A two-dimensional donor with mass ratio 2: a lower bound from the local energy, built term by term

An electron moves in the xz plane at distance r from a charge 1 fixed at the origin, and at distance ρ from the z axis. Its mass is 2 along z and 1 across, so throughout, the z terms of ∇² and of products of gradients are divided by 2. E is the ground-state energy. In the crystal's effective atomic units
  H = −∇²/2 + V, with V = −1/r.
A large variational calculation gives E ≈ −2.79515 (computed), and the continuum starts at 0. The task is to prove a lower bound without a basis set.

The configurations are 0 ≤ ρ ≤ r. The lowest state is unique and has no nodes, so it is a function of r and ρ². With Δ = ∇², off the axis,
  |∇r|² = 1/2 + ρ²/(2r²), |∇ρ|² = 1, ∇r·∇ρ = ρ/r, Δr = 1/r − ρ²/(2r³), Δρ = 0.

The local energy of φ = exp(−S) is
  W = Hφ/φ = V + ΔS/2 − |∇S|²/2.
For any state ψ of this form, integration by parts gives ⟨ψ|H − W|ψ⟩ = ∫|∇ψ − ψ∇φ/φ|²/2 ≥ 0, so E ≥ inf W (Barta's inequality). Here S must be finite inside the region. It may have cusps, but no kink across a line, which would add a delta function to W. W is concave in the coefficients of S, so optimizing them is a convex problem with one constraint for each configuration, and only a few constraints are active. Adding a multiple of f to S changes W at the rate Δf/2 − ∇S·∇f. It can raise the best bound by at most its coefficient times the sum of these rates, weighted by the active constraints' Lagrange multipliers. Limits are for ε → 0⁺. Where W diverges, the constraint is that its leading coefficient is not negative, and the rates are those of that coefficient. The rates use the printed coefficients. Multipliers and optimized values are only computed. The multipliers add up to 1, apart from those where W diverges, and negligible ones are left out. “Proved” means that W ≥ the bound, with its denominators cleared, was verified rigorously for all configurations by Bernstein subdivision. Proved bounds are rounded down, and the gaps and their percentages come from the bounds and E as printed.

Start with S = αr, for which
  W = (α − 2)/(2r) − αρ²/(4r³) − α²/4 − α²ρ²/(4r²).
With α = 4, E ≥ −8 is proved, which leaves a gap of 5.2 to the computed E.
At the optimum, the active constraints are:
  (1) r = 0.5, ρ = 0.5 (perpendicular to the axis): W = −α²/2 + α/2 − 2, multiplier 1
  (2) r = ε, ρ = ε (at the origin, perpendicular to the axis): εW → α/4 − 1, multiplier 14
Constraint (1) lies on r = ρ, where
  W = (α − 4)/(4ρ) − α²/2.

Each new term comes from a scan of simple ones, with constants sized from the variational wave function. Every candidate in turn is added, with all the coefficients roughly optimized, and one is picked by how much of the gap it closes, with a penalty for a long Δf. The other candidates shown are sampled afterwards, favouring those that gain, but leaving out any that beat it or nearly tie. Pairs of the candidates shown are tried too, though some may be skipped. A pair is kept only if it looks clearly better than those tried that include the term picked and have no tiny coefficient. The search also tries dropping a term that it added earlier, or changing any constant in it. These tries are reported only when they are adopted.

Round 1. About 50 candidates are tried for a term βf, including these:
  f = ρ⁴/(r³(1 + r)), Δf = 12ρ²/(r³(1 + r)) − 21ρ⁴/(r⁵(1 + r)) + 15ρ⁶/(2r⁷(1 + r)) − 6ρ⁴/(r⁴(1 + r)²) + 7ρ⁶/(2r⁶(1 + r)²) + ρ⁴/(r³(1 + r)³) + ρ⁶/(r⁵(1 + r)³).
  f = ρ⁴/r³, Δf = 12ρ²/r³ − 21ρ⁴/r⁵ + 15ρ⁶/(2r⁷).
  f = ρ²/r, Δf = 2/r − 4ρ²/r³ + 3ρ⁴/(2r⁵).
  f = ln(0.2 + r² − ρ²), Δf = 1/(0.2 + r² − ρ²) − 2r²/(0.2 + r² − ρ²)² + 2ρ²/(0.2 + r² − ρ²)².
  f = ln(0.02 + r² − ρ²), Δf = 1/(0.02 + r² − ρ²) − 2r²/(0.02 + r² − ρ²)² + 2ρ²/(0.02 + r² − ρ²)².
  f = ρ⁴/(0.1 + r)³, Δf = 12ρ²/(0.1 + r)³ − 27ρ⁴/(r(0.1 + r)⁴) + 3ρ⁶/(2r³(0.1 + r)⁴) + 6ρ⁶/(r²(0.1 + r)⁵) + 6ρ⁴/(0.1 + r)⁵.
  f = ρ²/(r(1 + r)), Δf = 2/(r(1 + r)) − 4ρ²/(r³(1 + r)) + 3ρ⁴/(2r⁵(1 + r)) − 4ρ²/(r²(1 + r)²) + 3ρ⁴/(2r⁴(1 + r)²) + ρ²/(r(1 + r)³) + ρ⁴/(r³(1 + r)³).
With all the coefficients optimized again:
  f | rates at (1), (2) | weighted sum | best β | bound
  ρ⁴/(r³(1 + r)) | −3.2, −0.75 | −14 | −0.23 | −5.6
  ρ⁴/r³ | −5.5, −0.75 | −16 | −0.26 | −4.8
  ρ²/r | −4.5, −0.25 | −8 | −0.67 | −3.6
  ln(0.2 + r² − ρ²) | 2.5, 0 | 2.5 | no gain (meaning under about 1% of what is left to gain)
  ln(0.02 + r² − ρ²) | 25, 0 | 25 | no gain
  ρ⁴/(0.1 + r)³ | −4.0, 0 | −4 | no gain
  ρ²/(r(1 + r)) | −2.5, −0.25 | −6 | −0.67 | −5.6
Keep ρ²/r, so that S = αr + βρ²/r.
With β = −0.67 and α = 3.34, E ≥ −3.57 is proved, which leaves a gap of 0.77.
At the optimum, the active constraints are:
  (1) r = 0.5, ρ = 0.5 (perpendicular to the axis): W = −α²/2 − αβ − β²/2 + α/2 − β/2 − 2, multiplier 1
  (2) r = ε, ρ = 0 (at the origin, along the axis): εW → α/2 + β − 1, multiplier 3.6
  (3) r = ε, ρ = ε (at the origin, perpendicular to the axis): εW → α/4 − β/4 − 1, multiplier 1.6

Round 2. About 50 candidates are tried for a term γf, including these:
  f = ln(0.1 + r), Δf = 1/(r(0.1 + r)) − ρ²/(2r³(0.1 + r)) − 1/(2(0.1 + r)²) − ρ²/(2r²(0.1 + r)²).
  f = ρ⁴/r³.
  f = ρ²/(1 + r)², Δf = 2/(1 + r)² − 10ρ²/(r(1 + r)³) + ρ⁴/(r³(1 + r)³) + 3ρ⁴/(r²(1 + r)⁴) + 3ρ²/(1 + r)⁴.
  f = r/(0.3 + ρ²), Δf = 1/(r(0.3 + ρ²)) − ρ²/(2r³(0.3 + ρ²)) − 2r/(0.3 + ρ²)² − 4ρ²/(r(0.3 + ρ²)²) + 8rρ²/(0.3 + ρ²)³. It makes ε²W → −80000γ²/14641 at r = 1/ε + 0.5, ρ = 0.5, so γ = 0.
  f = ρ⁴/(r³(1 + r)).
With all the coefficients optimized again:
  f | rates at (1), (2), (3) | weighted sum | best γ | bound
  ln(0.1 + r) | −5.0, 5, 2.5 | 17 | 0.017 | −3.45
  ρ⁴/r³ | −4.2, 0, −0.75 | −5.4 | −0.082 | −3.17
  ρ²/(1 + r)² | −0.87, 0, 0 | −0.87 | no gain
  ρ⁴/(r³(1 + r)) | −2.6, 0, −0.75 | −3.8 | −0.074 | −3.37
Keep ρ⁴/r³, so that S = αr + βρ²/r + γρ⁴/r³.
With γ = −0.08, β = −0.58 and α = 3.18, E ≥ −3.18 is proved, which leaves a gap of 0.38.
At the optimum, the active constraints are:
  (1) r = 0.6, ρ = 0.6 (perpendicular to the axis): multiplier 1
  (2) r = 1.8ε, ρ = 0.8ε (at the origin, at 26° to the axis): the coefficient of 1/ε in W, multiplier 8.4
  (3) r = ε, ρ = ε (at the origin, perpendicular to the axis): εW → α/4 − β/4 − 3γ/4 − 1, multiplier 0.029

Round 3. About 50 candidates are tried for a term δf, including these:
  f = ρ⁴/r², Δf = 12ρ²/r² − 15ρ⁴/r⁴ + 4ρ⁶/r⁶. It makes ε²W → −2δ² at r = 1/ε, ρ = 1/ε, so δ = 0.
  f = r²/(0.5 + r²), Δf = 2(3 − 2r² − 8ρ²)/(1 + 2r²)³.
  f = ρ⁴/(r³(1 + r)).
  f = ρ²/(r(0.3 + r)), Δf = 2/(r(0.3 + r)) − 4ρ²/(r³(0.3 + r)) + 3ρ⁴/(2r⁵(0.3 + r)) − 4ρ²/(r²(0.3 + r)²) + 3ρ⁴/(2r⁴(0.3 + r)²) + ρ²/(r(0.3 + r)³) + ρ⁴/(r³(0.3 + r)³).
  f = ln(0.3 + r), Δf = 1/(r(0.3 + r)) − ρ²/(2r³(0.3 + r)) − 1/(2(0.3 + r)²) − ρ²/(2r²(0.3 + r)²).
  f = r², Δf = 3. It makes ε²W → −δ² at r = 1/ε, ρ = 0, so δ = 0.
  f = rρ²/(0.2 + r²), Δf = 2r/(0.2 + r²) + 5ρ²/(r(0.2 + r²)) − ρ⁴/(2r³(0.2 + r²)) − 13rρ²/(0.2 + r²)² − 2ρ⁴/(r(0.2 + r²)²) + 4r³ρ²/(0.2 + r²)³ + 4rρ⁴/(0.2 + r²)³.
With all the coefficients optimized again:
  f | rates at (1), (2), (3) | weighted sum | best δ | bound
  r²/(0.5 + r²) | −2.2, 0, 0 | −2.2 | no gain
  ρ⁴/(r³(1 + r)) | −2.1, 0.45, −0.75 | 1.7 | 0.19 | −2.92
  ρ²/(r(0.3 + r)) | −2.1, 1.2, −0.83 | 8.0 | 0.047 | −2.94
  ln(0.3 + r) | −3.0, 0.83, 0.83 | 4.0 | 0.054 | −3.01
  rρ²/(0.2 + r²) | −2.7, 0, 0 | −2.7 | −0.13 | −2.99
Keep ρ⁴/(r³(1 + r)), so that S = αr + βρ²/r + γρ⁴/r³ + δρ⁴/(r³(1 + r)).
With δ = 0.2, γ = −0.29, β = −0.623 and α = 3.26, E ≥ −2.926 is proved, which leaves a gap of 0.13.
At the optimum, the active constraints are:
  (1) r = 0.283, ρ = 0.179 (at 39° to the axis): multiplier 0.5
  (2) r = 0.25, ρ = 0.25 (perpendicular to the axis): multiplier 0.5
  (3) r = 1.53ε, ρ = 0.53ε (at the origin, at 20° to the axis): the coefficient of 1/ε in W, multiplier 3.2

Round 4. About 50 candidates are tried for a term ηf, including these:
  f = ρ⁴/(0.1 + r)², Δf = 12ρ²/(0.1 + r)² − 18ρ⁴/(r(0.1 + r)³) + ρ⁶/(r³(0.1 + r)³) + 3ρ⁶/(r²(0.1 + r)⁴) + 3ρ⁴/(0.1 + r)⁴. It makes ε²W → −2η² at r = 1/ε, ρ = 1/ε, so η = 0.
  f = ρ²/(0.5 + r²), Δf = 2/(0.5 + r²) − 11ρ²/(0.5 + r²)² + 4r²ρ²/(0.5 + r²)³ + 4ρ⁴/(0.5 + r²)³.
  f = ln(0.05 + r²), Δf = 3/(0.05 + r²) − 2r²/(0.05 + r²)² − 2ρ²/(0.05 + r²)².
  f = ρ²/(0.1 + r)², Δf = 2/(0.1 + r)² − 10ρ²/(r(0.1 + r)³) + ρ⁴/(r³(0.1 + r)³) + 3ρ⁴/(r²(0.1 + r)⁴) + 3ρ²/(0.1 + r)⁴.
  f = ρ²/(0.05 + r²), Δf = 2/(0.05 + r²) − 11ρ²/(0.05 + r²)² + 4r²ρ²/(0.05 + r²)³ + 4ρ⁴/(0.05 + r²)³.
With all the coefficients optimized again:
  f | rates at (1), (2), (3) | weighted sum | best η | bound
  ρ²/(0.5 + r²) | 0.52, −1.2, 0 | −0.34 | −0.026 | −2.920
  ln(0.05 + r²) | −3.4, −7.5, 0 | −5.5 | −0.0028 | −2.914
  ρ²/(0.1 + r)² | −0.80, −8.5, 0 | −4.7 | −0.015 | −2.909
  ρ²/(0.05 + r²) | −1.1, −12, 0 | −6.6 | −0.0071 | −2.895
Keep ρ²/(0.05 + r²), so that S = αr + βρ²/r + γρ⁴/r³ + δρ⁴/(r³(1 + r)) + ηρ²/(0.05 + r²).
With η = −0.007, δ = 0.2, γ = −0.28, β = −0.625 and α = 3.264, E ≥ −2.898 is proved, which leaves a gap of 0.10.

In all, S = 3.264r − 0.625ρ²/r − 0.28ρ⁴/r³ + 0.2ρ⁴/(r³(1 + r)) − 0.007ρ²/(0.05 + r²)
gives E ≥ −2.898. The gap is 2.0% of the first one, and 3.7% of the binding energy. Optimized, all the terms give −2.895, and leaving out one that was added earlier would give:
  without ρ²/r: −4.36
  without ρ⁴/r³: −3.37
  without ρ⁴/(r³(1 + r)): −3.17